The low levels of LiH₂⁴⁺ as a bent triatomic

Nuclei 1–3, of charges 3, 1, 1, are fixed in the xy plane with R₁₂ = 2.5, R₂₃ = 2.5 and an angle of 75° at 2, which the x axis bisects. An electron in ℝ³, at distances r₁, r₂, r₃ from them, has H = −½Δ − 3/r₁ − 1/r₂ − 1/r₃ in atomic units. Which levels lie below −1.36125, and in what order?

Bounds are rounded outwards (lower ones down, upper ones up). Gaps come from the printed bounds, as does the estimate's percentage error, which is rounded down.

The point group is Cs, and no two sites are equivalent. Its 2 symmetry sectors are named here by a function that belongs to each, about the centroid, (s) being the invariant one. The second level of (s) is called 2(s). One s orbital on each of the 3 sites spans 3×(s), and the 9 p orbitals span 6×(s) and 3×(z).

Charge 3 alone has shells at −9/2, −9/8 and −1/2, and the others add −0.729 at its site. First-order perturbation theory within each shell is uncertified, and its states needn't resemble the true ones. Matched to each sector's levels by rank, it puts 1(s) near −5.229, 2(s) near −2.099, 3(s) near −1.819, 1(z) near −1.788, 4(s) near −1.656, 5(s) near −1.320 and 6(s) near −1.198.

By Birman–Schwinger, the levels below −(1.65)²/2 are as many as the eigenvalues above 1.65 of Σ ZᵢPᵢₙ/n, where Zᵢ is site i's charge and Pᵢₙ projects on its shell n of Sturmians (hydrogen orbitals with exponent 1.65) in the inner product of −½Δ + 1.36125. Past shell N, replacing 1/n by 0 can only lower that count, and by 1/(N+1) only raise it. The larger count is finite once 5/(N+1) < 1.65, from N = 3 on. Interval arithmetic gives these numbers of levels in each sector, and of states in all:
N | (s) | (z) | states | time
2 | ≥2 | ≥0 | ≥2 | 4 ms
3 | 3–6 | 1–2 | 4–8 | 10 ms
4 | 4–6 | 1 | 5–7 | 10 ms
6 | 6 | 1 | 7 | 30 ms
So exactly 7 states, not counting spin, lie below −1.36125.

Moving the exponent from 1.65 until a count changes encloses each level E.
level | N=4 (0.1 s) | N=8 (0.4 s) | N=12 (4.6 s) | functions | last gap/(−E)
1(s) | [−5.79, −4.59] | [−5.36, −5.04] | [−5.28, −5.15] | 1092 | 3%
2(s) | [−2.36, −2.17] | [−2.293, −2.255] | [−2.283, −2.268] | 1092 | 0.7%
3(s) | [−2.00, −1.76] | [−1.927, −1.903] | [−1.9215, −1.9149] | 1092 | 0.3%
4(s) | [−1.86, −1.43] | [−1.712, −1.630] | [−1.687, −1.655] | 1092 | 2%
5(s) | [−1.75, −1.32] | [−1.618, −1.552] | [−1.602, −1.576] | 1092 | 2%
6(s) | [−1.68, −1.20] | [−1.540, −1.481] | [−1.526, −1.505] | 1092 | 1%
1(z) | [−1.91, −1.64] | [−1.829, −1.800] | [−1.8226, −1.8154] | 858 | 0.4%
Of 6 pairs of levels in different sectors, these columns order 2, 6 and 6. N = 12 proves 1(s) < 2(s) < 3(s) < 1(z) < 4(s) < 5(s) < 6(s).

The first excitation, to 2(s), costs between 2.86 and 3.02. Among the pairs of levels in different sectors that the first-order estimate orders, these bounds confirm 6 and reverse none. The estimate −1.198 for 6(s) is at least 20% too high.

With all lengths times 0.5, N = 12 gives 1(s) in [−6.002, −5.962], 2(s) in [−3.189, −3.177], 3(s) in [−2.5293, −2.5266], 1(z) in [−2.3064, −2.3050], 4(s) in [−2.006, −1.991], 5(s) in [−1.5618, −1.5545] and 6(s) in [−1.4763, −1.4714]. So these levels have the same order at both sizes.